A sum of squares for the transverse-field Ising model on a graph of five sites and eight bonds

Each site has a spin ½ with Pauli matrices X, Y, Z, and a string is a product of these. Enclose the lowest eigenvalue E₀ of
  (a) H = −Z₁Z₂ − Z₁Z₃ − 2Z₂Z₃ − 2Z₂Z₄ − 2Z₂Z₅ − 2Z₃Z₄ − 2Z₃Z₅ − 2Z₄Z₅ − 3X₁ − X₂ − X₃ − X₄ − X₅
  (b) H = 2Z₁Z₂ + 2Z₁Z₃ + 3Z₂Z₃ + 3Z₂Z₄ + 3Z₂Z₅ + 3Z₃Z₄ + 3Z₃Z₅ + 3Z₄Z₅ − 2X₁ − 5X₂ − 5X₃ − X₄ − X₅

Bounds are rounded outwards (lower ones down, upper ones up). Unless stated otherwise, percentages come from the rounded numbers as printed.

(a) Giving each term its own lowest eigenvalue, E₀ ≥ −21. The aim is to write the energy as a constant plus squares A†A, whose means cannot be negative. H is unchanged by the site permutations (2 3) and (4 5). Average the ground state over the group that these generate, and write ≃ between operators that then have equal means. Then H ≃ −2Z₁Z₂ − 2Z₂Z₃ − 8Z₂Z₄ − 2Z₄Z₅ − 3X₁ − 2X₂ − 2X₄. In A†A, two strings with real coefficients leave a cross term only if they commute, and a relative factor i reverses that. Take
  A₁ = 4 − 2Z₁Z₃ − 3X₁
    A₁² = 29 − 16Z₁Z₃ − 24X₁ ≃ 29 − 16Z₁Z₂ − 24X₁
  A₂ = 3 + 9Z₂Z₅ − 3Z₃Z₅ − 9Z₄Z₅ − iY₂Z₄ − 3iY₃Z₄ − iY₂Z₅ + 3iY₃Z₅ + 2iY₄Z₅
    A₂†A₂ = 204 + 54Z₂Z₅ − 18Z₃Z₅ − 70Z₄Z₅ − 54Z₂Z₃ − 162Z₂Z₄ − 18X₂Z₄Z₅ − 18X₂ + 54Z₃Z₄ + 18X₃Z₄Z₅ − 18X₃ − 36X₄ − 4Y₂Y₄ + 12Y₃Y₄ ≃ 204 − 72Z₂Z₄ − 70Z₄Z₅ − 54Z₂Z₃ − 36X₂ − 36X₄ + 8Y₂Y₄
  A₃ = 11Z₃ − 11Z₅ − 2iY₃ + 2iY₅
    A₃†A₃ = 250 − 242Z₃Z₅ − 44X₃ − 44X₅ − 8Y₃Y₅ ≃ 250 − 242Z₂Z₄ − 44X₂ − 44X₄ − 8Y₂Y₄
Let W = 5A₁² + A₂†A₂ + A₃†A₃, and compare it with the energy term by term:
operator | coefficient in W | in 40H
Z₁Z₂ | 5·(−16) = −80 | −80
Z₂Z₃ | −54 | −80
Z₂Z₄ | −72 − 242 = −314 | −320
Z₄Z₅ | −70 | −80
X₁ | 5·(−24) = −120 | −120
X₂ | −36 − 44 = −80 | −80
X₄ | −36 − 44 = −80 | −80
Y₂Y₄ | 8 − 8 = 0 | 0
1 | 5·29 + 204 + 250 = 599 | 0
So 40H ≃ W − 599 − 26Z₂Z₃ − 6Z₂Z₄ − 10Z₄Z₅. As ⟨W⟩ ≥ 0 and no string's mean exceeds 1 in size, E₀ ≥ (−599 − 26 − 6 − 10)/40 = −16.025.

For an upper bound, take these blocks side by side (unnormalized, with Z = 1 on ↑):
  |↑⟩ + 2|↓⟩ on site 1, with ⟨X₁⟩ = 4/5, ⟨Z₁⟩ = −3/5
  |↑↓⟩ + |↓↑⟩ + 7|↓↓⟩ on sites 2 and 5, with ⟨X₂⟩ = ⟨X₅⟩ = 14/51, ⟨Z₂⟩ = ⟨Z₅⟩ = −49/51, ⟨Z₂Z₅⟩ = 47/51
  |↑↓⟩ + |↓↑⟩ + 7|↓↓⟩ on sites 3 and 4, with ⟨X₃⟩ = ⟨X₄⟩ = 14/51, ⟨Z₃⟩ = ⟨Z₄⟩ = −49/51, ⟨Z₃Z₄⟩ = 47/51
A term's mean is the product of its parts' means in the blocks. This gives ⟨H⟩ = −(−3/5)·(−49/51) − (−3/5)·(−49/51) − 2·(−49/51)·(−49/51) − 2·(−49/51)·(−49/51) − 2·(47/51) − 2·(47/51) − 2·(−49/51)·(−49/51) − 2·(−49/51)·(−49/51) − 3·(4/5) − 14/51 − 14/51 − 14/51 − 14/51 ≤ −15.7221.

Hence −16.025 ≤ E₀ ≤ −15.7221, a gap of 1.9% of the trial energy's depth below the spectrum's mean (at 0). Numerically (uncertified) E₀ ≈ −15.9357, so the upper bound has 71% of the slack. Of the unrounded lower bound's slack in the ground state, in shares rounded to add up, the squares in turn hold 34%, 30%, 4%, and the leftover terms 32%.

(b) Term by term, E₀ ≥ −36. Average as before. Then H ≃ 4Z₁Z₂ + 3Z₂Z₃ + 12Z₂Z₄ + 3Z₄Z₅ − 2X₁ − 10X₂ − 2X₄. Take
  A₁ = 5X₃ − 5X₅ + iZ₂Y₅
    A₁†A₁ = 51 − 50X₃X₅ + 10Z₂Z₅ ≃ 51 − 50X₂X₄ + 10Z₂Z₄
  A₂ = 8 + Z₂Z₄ + 4Z₃Z₄ + 2Z₄Z₅ − 6X₃ − X₄ + iY₁Z₃ + iZ₂Y₃ + 3iY₃Z₅
    A₂†A₂ = 133 + 16Z₂Z₄ + 64Z₃Z₄ + 32Z₄Z₅ − 96X₃ − 16X₄ + 20Z₂Z₃ + 10Z₂Z₅ − 4Z₂X₃Z₄ + 52Z₃Z₅ + 12X₃X₄ − 12Y₁Y₃ ≃ 133 + 142Z₂Z₄ + 32Z₄Z₅ − 96X₂ − 16X₄ + 20Z₂Z₃ − 4Z₂X₃Z₄ + 12X₂X₄ − 12Y₁Y₂
  A₃ = 9Z₁ + 5Z₂ + 8Z₃ − 6iY₁ − 5iY₃
    A₃†A₃ = 231 + 90Z₁Z₂ + 144Z₁Z₃ − 108X₁ + 80Z₂Z₃ − 80X₃ + 60Y₁Y₃ ≃ 231 + 234Z₁Z₂ − 108X₁ + 80Z₂Z₃ − 80X₂ + 60Y₁Y₂
Let W = A₁†A₁ + 5A₂†A₂ + A₃†A₃:
operator | in W | in 60H
Z₁Z₂ | 234 | 240
Z₂Z₃ | 5·20 + 80 = 180 | 180
Z₂Z₄ | 10 + 5·142 = 720 | 720
Z₄Z₅ | 5·32 = 160 | 180
X₁ | −108 | −120
X₂ | 5·(−96) − 80 = −560 | −600
X₄ | 5·(−16) = −80 | −120
X₂X₄ | −50 + 5·12 = 10 | 0
Z₂X₃Z₄ | 5·(−4) = −20 | 0
Y₁Y₂ | 5·(−12) + 60 = 0 | 0
1 | 51 + 5·133 + 231 = 947 | 0
So 60H ≃ W − 947 + 6Z₁Z₂ + 20Z₄Z₅ − 12X₁ − 40X₂ − 40X₄ − 10X₂X₄ + 20Z₂X₃Z₄. Thus E₀ ≥ (−947 − 6 − 20 − 12 − 40 − 40 − 10 − 20)/60 = −73/4 = −18.25.

For an upper bound, start from the state with X₁ = X₂ = X₃ = X₄ = X₅ = 1. With c = cos θ and s = sin θ, U = exp(iθG/2) has U†PU = cP + i·sPG if P anticommutes with G. Apply U in turn for
  G = Z₄Y₅, c₁ = 3/5, s₁ = −4/5
  G = Y₂Z₃, c₂ = 24/25, s₂ = −7/25
  G = Z₁Y₂, c₃ = 24/25, s₃ = −7/25
Only products of the fixed strings have nonzero means in the starting state, so ⟨Z₁Z₂⟩ = c₂s₃ = −168/625, ⟨Z₁Z₃⟩ = ⟨Z₂Z₄⟩ = ⟨Z₂Z₅⟩ = ⟨Z₃Z₄⟩ = ⟨Z₃Z₅⟩ = 0, ⟨Z₂Z₃⟩ = s₂c₃ = −168/625, ⟨Z₄Z₅⟩ = s₁ = −4/5, ⟨X₁⟩ = c₃ = 24/25, ⟨X₂⟩ = c₂c₃ = 576/625, ⟨X₃⟩ = c₂ = 24/25, ⟨X₄⟩ = ⟨X₅⟩ = c₁ = 3/5. This gives ⟨H⟩ = 2·(−168/625) + 3·(−168/625) + 3·(−4/5) − 2·(24/25) − 5·(576/625) − 5·(24/25) − 3/5 − 3/5 = −16.272.

Hence −18.25 ≤ E₀ ≤ −16.272, a gap of 12% of the trial energy's depth below the spectrum's mean (at 0). Numerically E₀ ≈ −16.9594, so the lower bound has 65% of the slack. The squares hold 13%, 13%, 11%, and the leftover terms 63%.